Weighted clusters for the spin-1/2 Heisenberg model in a field on the star lattice, J = (1, 0.4), h = 1.2

Spins 1/2 sit on the infinite star lattice (3.12²). Its 2D cell has six sites (A1 to A6), and A6(0,−1) is A6 shifted by (0,−1) cells. Each cell's nine bonds form two symmetry classes:
class 1, J₁ = 1: A1–A2, A1–A3, A2–A3, A4–A5, A4–A6, A5–A6 (making triangles)
class 2, J₂ = 0.4: A1–A6(0,−1), A2–A4, A3–A5(−1,0) (making dimers)
H = Σ J Sᵢ·Sⱼ − h Σ Sᶻᵢ counts each bond once, with h = 1.2 and ħ = 1. Bound the ground-state energy per site, e.

Bounds are rounded outwards (lower ones down, upper ones up), and a tiny safety margin can shift even round values. Unless stated otherwise, gaps and percentages come from the printed numbers.

Let c₁, c₂ be the means of ⟨S·S⟩ over each class and m that of ⟨Sᶻ⟩ over the sites. Then e = c₁ + 0.2 c₂ − 1.2 m. Let each bond take the field 0.5 |J| from each end. One bond splits by its total Sᶻ, with levels −0.75, 0.25, −0.25, 0.75 in class 1; −0.3, 0.1, −0.1, 0.3 in class 2. Term by term, e ≥ −0.75 − (1/2) × 0.3 = −0.9000.

Any state bounds e from above. These repeat a unit along the given cell vectors, perhaps with commuting or disjoint gates on top, so that interval arithmetic can evaluate them on the infinite lattice.
optimized unit | repeated by | e ≤
six unentangled spins | (1,0) (0,1) | −0.3644
six spins with 9 commuting gates exp(−iθSᶻSᶻ), one a bond, in local axes | (1,0) (0,1) | −0.4555
one 12-site cluster | (1,0) (1,−2) | −0.4620
one 12-site cluster joined by one 4-site, one 3-site and one 2-site gate | (1,0) (1,−2) | −0.4660

For Anderson's cluster bound, spread one cell's total couplings, 6 for c₁, 1.2 for c₂ and −7.2 for m, over the matching terms in a cluster, to make an operator W. Averaged over its symmetry copies, ⟨W⟩ = 6e in the ground state, so e ≥ λ/6 for its lowest eigenvalue λ. The weights can be tuned, and other terms added with weights that cancel over equivalent places, since neither changes that average. These are six of 39 clusters tried with tuned weights, each the best trade-off of bound and simplicity in its size range, except V, picked as a weaker contrast:
I, A1 with two of its three neighbours and two further sites: A1, A2, A3, A4, A5(−1,0)
II, a class-1 triangle with its three neighbours: A1, A2, A3, A4, A5(−1,0), A6(0,−1)
III, a class-2 bond with its four neighbours and three further sites: A1, A6(0,−1), A3, A2, A4(0,−1), A5(0,−1), A4, A5(−1,0), A2(0,−1)
IV, a class-1 triangle with its three neighbours and six further sites: A1, A2, A3, A4, A5(−1,0), A6(0,−1), A5, A6, A4(−1,0), A4(0,−1), A5(0,−1), A6(−1,0)
V, a dodecagon: A1, A2, A4, A5, A3(1,0), A1(1,0), A6(1,−1), A4(1,−1), A2(1,−1), A3(1,−1), A5(0,−1), A6(0,−1)
VI, A1 with its three neighbours and ten further sites: A1, A6(0,−1), A2, A3, A4(0,−1), A5(0,−1), A4, A5(−1,0), A5, A4(−1,0), A6, A6(−1,0), A2(0,−1), A3(1,−1)

The table has certified lower bounds on e, with the number of free weights in brackets. The gap is from a row's best bound to the best trial state's energy, relative to that energy's magnitude, 0.4660.
cluster | sites | bonds by class | equal weights | tuned weights | added pair terms | added three-site terms | gap | seconds
I | 5 | 3+2 | −0.6150 | −0.4857 (3) | −0.4825 (7) | −0.4824 (13) | 3.5% | 0.3
II | 6 | 3+3 | −0.6356 | −0.4807 (1) | none free | none free | 3.2% | 0.4
III | 9 | 6+4 | −0.5883 | −0.4763 (16) | −0.4743 (68) | not run | 1.8% | 2
IV | 12 | 12+3 | −0.5026 | −0.4729 (4) | −0.4715 (10) | −0.4709 (32) | 1.1% | 6
V | 12 | 6+6 | −0.7540 | none free | none free | none free | 62% | 0.7
VI | 14 | 12+5 | −0.5275 | −0.4723 (15) | −0.4710 (79) | not run | 1.1% | 65
On IV, tuned weights close 81% of the gap from −0.5026, added pair terms 3.8% and added three-site terms 1.6%. The 9 sites of III beat the 12 of V by 0.2797.

Number the sites of IV from 1 to 12. Each row's terms share its weight evenly.
for | terms | equal weight | mean in a ground state of that W | tuned weight
c₁ | 1–2, 1–3, 2–3 | 1.5 | −0.025 | 3.93
c₁ | 4–7, 4–8, 5–9, 5–12, 6–10, 6–11 | 3 | −0.321 | 1.51
c₁ | 7–8, 9–12, 10–11 | 1.5 | 0.250 | 0.56
c₂ | 1–6, 2–4, 3–5 | 1.2 | −0.492 | 1.2
m | 1, 2, 3 | −1.8 | 0.281 | −4.41
m | 4, 5, 6 | −1.8 | −0.127 | −1.37
m | 7, 8, 9, 10, 11, 12 | −3.6 | 0.423 | −1.42
Equal weights let m be −0.127 on site 4 but 0.423 on the equivalent site 7. Tuning gives these two terms the weights −0.46 and −0.24, and both means become 0.178 in a mixture of the tuned W's lowest states. For total Sᶻ = 1, 2, 3, 4, 5, W's lowest levels are −2.6266, −2.8370, −2.8372, −2.7267, −2.5506, and no other sector goes below the least of them. With these rounded weights, interval Cholesky factorization proves W ≥ −2.8373, so e ≥ −0.4729.

That optimum still tells apart operators that the lattice makes equivalent. Added terms equalize the sets (a), (b) and (c) in turn, each the best of up to four tried, using four of the six further free weights.
set | added terms | mean just before its turn | weight
(a) | Sᶻ₁Sᶻ₂, Sᶻ₁Sᶻ₃, Sᶻ₂Sᶻ₃ | −0.065 | 2.456
(a) | Sᶻ₄Sᶻ₇, Sᶻ₄Sᶻ₈, Sᶻ₅Sᶻ₁₂, Sᶻ₅Sᶻ₉, Sᶻ₆Sᶻ₁₀, Sᶻ₆Sᶻ₁₁ | −0.063 | −1.281
(a) | Sᶻ₇Sᶻ₈, Sᶻ₉Sᶻ₁₂, Sᶻ₁₀Sᶻ₁₁ | −0.071 | −1.175
(b) | SˣSˣ + SʸSʸ on 1–4, 1–5, 2–5, 2–6, 3–4, 3–6 | 0.041 | 0.601
(b) | SˣSˣ + SʸSʸ on 1–10, 1–11, 2–7, 2–8, 3–9, 3–12 | 0.036 | −0.601
(c) | Sᶻ₁Sᶻ₄, Sᶻ₁Sᶻ₅, Sᶻ₂Sᶻ₅, Sᶻ₂Sᶻ₆, Sᶻ₃Sᶻ₄, Sᶻ₃Sᶻ₆ | 0.065 | 1.002
(c) | Sᶻ₁Sᶻ₁₀, Sᶻ₁Sᶻ₁₁, Sᶻ₂Sᶻ₇, Sᶻ₂Sᶻ₈, Sᶻ₃Sᶻ₉, Sᶻ₃Sᶻ₁₂ | 0.062 | −1.002
The seven earlier weights are now 3.198, 1.95, 0.852, 1.2, −5.367, −1.343, −0.49. With this rounding, W ≥ −2.8288, so e ≥ −0.4715, a gain of 0.0014. With unrounded weights, the three steps bring 71%, 12% and 17% of the gain.

The best lower bound is the table's entry for IV with added three-site terms, whose certificate isn't printed. So −0.4709 ≤ e ≤ −0.4660, which is 0.1016 to 0.1065 below the unentangled state's −0.3644. Diagonalizing 12 sites with periods (1,0) (1,−2) gives an uncertified −0.4687.
uncertified mean | optimum of cluster IV | best trial state | difference × coefficient in e
c₁ | −0.2191 | −0.2407 | −0.0216
c₂ | −0.1793 | −0.1269 | 0.0105
m | 0.1799 | 0.1667 | 0.0158
The last column adds up to 0.0047, which differs from cluster IV's gap of 0.0049 owing to rounding.

Retuning cluster IV, without added terms, at other values of h gives these bounds, beside its uncertified means:
h | e ≥ | c₁ | c₂ | m
0.45 | −0.3488 | −0.24 | −0.24 | 0.14
0.7 | −0.3887 | −0.24 | −0.18 | 0.17
0.95 | −0.4304 | −0.24 | −0.18 | 0.17
1.45 | −0.5209 | −0.19 | −0.20 | 0.20
1.7 | −0.5814 | −0.07 | −0.14 | 0.28
2.2 | −0.8001 | 0.25 | 0.25 | 0.50
Used as a trial state at another h, the original ground state has energy e + (−m)(h − 1.2), which can't be below that row's bound. Since e ≤ −0.4660, h = 1.45 gives m ≤ (−0.5209 + 0.4660)/(−0.25) ≤ 0.220 and h = 0.45 gives m ≥ (−0.3488 + 0.4660)/0.75 ≥ 0.156.